Order of two Bloch levels at Z in a tetragonal lattice with space group P422

A particle in the infinite continuum has H = −∇² + V, with

V = −0.8 C₁ − C₂ + 0.5 C₃
C₁ = cos x + cos y
C₂ = cos x cos y cos z
C₃ = sin 2x sin y sin z − sin x sin 2y sin z

The coordinates are the phases bᵢ·r of the cell's reciprocal basis, so ∇² = ∂x² + ∂y² + 0.75∂z², with energies in units of ħ²b₁²/2m. Reciprocal vectors G = (h, j, l) have integer entries, and |G|² = h² + j² + 0.75l².

At Bloch vector k = (0, 0, 1/2), sector A is odd under (x, y, z) → (−x, y, −z) and (−y, −x, −z). Sector B is even under (−x, y, −z) and (−y, x, z). Bound their lowest levels, E_A and E_B, and Δ = E_B − E_A.

Bounds are rounded outwards (lower ones down, upper ones up), and each term in a sum's upper bound is rounded up. Percentages and bounds on Δ come from the printed numbers.

Term by term V ≥ −(0.8×2 + 1×1 + 0.5×2) = −3.6, and subdividing the cell proves V ≥ v = −2.61.

Sector A has symmetrized waves of kinetic energy 0.1875, 1.1875, 1.6875, …, of which six are needed.

function | kinetic energy t | mean square
f₁ = sin(z/2) | 0.1875 | 1/2
f₂ = cos x sin(z/2) + cos y sin(z/2) | 1.1875 | 1/2
f₃ = cos x cos y sin(z/2) | 2.1875 | 1/8
f₄ = cos x cos y sin(3z/2) | 3.6875 | 1/8
f₅ = sin 2x sin y cos(z/2) − sin x sin 2y cos(z/2) | 5.1875 | 1/4
f₆ = sin 2x sin y cos(3z/2) − sin x sin 2y cos(3z/2) | 6.6875 | 1/4

C₁f₁ = f₂
C₂f₁ = −(1/2) f₃ + (1/2) f₄
C₃f₁ = (1/2) f₅ − (1/2) f₆
Vf₁ = −0.8 f₂ + 0.5 f₃ − 0.5 f₄ + 0.25 f₅ − 0.25 f₆

So f₁ has energy θ = 0.1875, and squared couplings (after normalization) w₂ = 0.8² = 0.64, w₃ = 0.5²/4 = 0.0625, w₄ = 0.5²/4 = 0.0625, w₅ = 0.25²/2 = 0.03125 and w₆ = 0.25²/2 = 0.03125. Orthogonal to f₁, H ≥ t + v ≥ 1.1875 − 2.61 = −1.4225. By the Schur complement, any E below −1.4225 with Σ w/(t + v − E) ≤ θ − E is a lower bound. At E = −1.77 the sum is 0.64/0.3475 + 0.0625/1.3475 + 0.0625/2.8475 + 0.03125/4.3475 + 0.03125/5.8475 ≤ 1.842 + 0.047 + 0.022 + 0.008 + 0.006 = 1.925, and θ − E = 1.9575, so E_A ≥ −1.77. Temple's inequality gives nothing from f₁, since −1.4225, the bound on the sector's second level, doesn't exceed θ. V averages 0.25 in f₂, so f₁ + u f₂ has energy (0.1875 − 1.6 u + 1.4375 u²)/(1 + u²), and u = 0.49 gives E_A ≤ −0.20.

Sector B starts at t = 0.1875, 1.1875, 1.6875, …, of which six are needed.

function | t | mean square
g₁ = cos(z/2) | 0.1875 | 1/2
g₂ = cos x cos(z/2) + cos y cos(z/2) | 1.1875 | 1/2
g₃ = cos x cos y cos(z/2) | 2.1875 | 1/8
g₄ = cos x cos y cos(3z/2) | 3.6875 | 1/8
g₅ = sin 2x sin y sin(z/2) − sin x sin 2y sin(z/2) | 5.1875 | 1/4
g₆ = sin 2x sin y sin(3z/2) − sin x sin 2y sin(3z/2) | 6.6875 | 1/4

C₁g₁ = g₂
C₂g₁ = (1/2) g₃ + (1/2) g₄
C₃g₁ = (1/2) g₅ + (1/2) g₆
Vg₁ = −0.8 g₂ − 0.5 g₃ − 0.5 g₄ + 0.25 g₅ + 0.25 g₆

Here θ = 0.1875, and w₂ = 0.8² = 0.64, w₃ = 0.5²/4 = 0.0625, w₄ = 0.5²/4 = 0.0625, w₅ = 0.25²/2 = 0.03125 and w₆ = 0.25²/2 = 0.03125. E must stay below 1.1875 − 2.61 = −1.4225. At E = −1.77 the sum is 0.64/0.3475 + 0.0625/1.3475 + 0.0625/2.8475 + 0.03125/4.3475 + 0.03125/5.8475 ≤ 1.842 + 0.047 + 0.022 + 0.008 + 0.006 = 1.925, and θ − E = 1.9575, so E_B ≥ −1.77. Temple fails, as −1.4225 ≤ θ. V averages −0.25 in g₂, so g₁ + u g₂ has energy (0.1875 − 1.6 u + 0.9375 u²)/(1 + u²), and u = 0.64 gives E_B ≤ −0.32.

So far −1.57 ≤ Δ ≤ 1.45, which leaves the order open. Now let P project on a sector's n functions of least kinetic energy, listed above or not. Ritz's upper bound ignores the rest. Schur's lower bound keeps the couplings to them, but lowers V to −2.61 among them. Aronszajn's lowers W = V + 2.61 ≥ 0 to WP(PWP)⁻¹PW, and also bounds the second level, which Temple's inequality needs.

sector | n | Ritz (upper) | Schur | Aronszajn | Temple | (upper − best lower)/splitting | time
A | 1 | 0.19 | −1.77 | −1.55 | no bound | 573% | 5 ms
A | 3 | −0.20 | −0.81 | −0.56 | no bound | 119% | 4 ms
A | 7 | −0.242 | −0.260 | −0.260 | −0.302 | 5.9% | 5 ms
A | 16 | −0.25234 | −0.25332 | −0.25330 | −0.25910 | 0.32% | 6 ms
A | 36 | −0.253078 | −0.253094 | −0.253094 | −0.253283 | 0.0053% | 10 ms
A | 83 | −0.25309129 | −0.25309137 | −0.25309137 | −0.25309287 | 2.6×10⁻⁵% | 22 ms
B | 1 | 0.19 | −1.77 | −1.55 | no bound | 573% | 5 ms
B | 3 | −0.32 | −1.15 | −0.91 | −2.49 | 194% | 5 ms
B | 7 | −0.529 | −0.574 | −0.569 | −0.634 | 13% | 4 ms
B | 16 | −0.5552 | −0.5569 | −0.5568 | −0.5641 | 0.53% | 6 ms
B | 36 | −0.556480 | −0.556537 | −0.556537 | −0.556985 | 0.019% | 9 ms
B | 83 | −0.55652842 | −0.55652854 | −0.55652854 | −0.55653033 | 4.0×10⁻⁵% | 35 ms

Hence −0.30343725 ≤ Δ ≤ −0.30343705, and B is lower. Among all the levels at this k (uncertified), E_A is band 2 and E_B is band 1.

First-order perturbation theory gives Δ = 0, missing the splitting. Second order gives 0.1875 − 0.64/1 − 0.0625/2 − 0.0625/3.5 − 0.03125/5 − 0.03125/6.5 ≈ −0.513 for A, which is provably too low, by about 86% of |Δ|. For B it gives 0.1875 − 0.64/1 − 0.0625/2 − 0.0625/3.5 − 0.03125/5 − 0.03125/6.5 ≈ −0.513, which is provably too high, by about 14% of |Δ|.

Against E_B ≈ −0.5565, at n = 7 the Ritz value, −0.5299, is 0.0266 too high and the Schur bound, −0.5739, is 0.0174 too low. The omitted part of the state has mean kinetic energy 5.6 and mean potential −0.6 (uncertified), where the bound assumes −2.61. Giving every omitted function the least of their kinetic energies, 4.6875, makes the Schur bound −0.5891, which multiplies its error by 1.9. Using the floor −3.6 instead makes the Schur bound −0.5931, which multiplies its error by 2.1.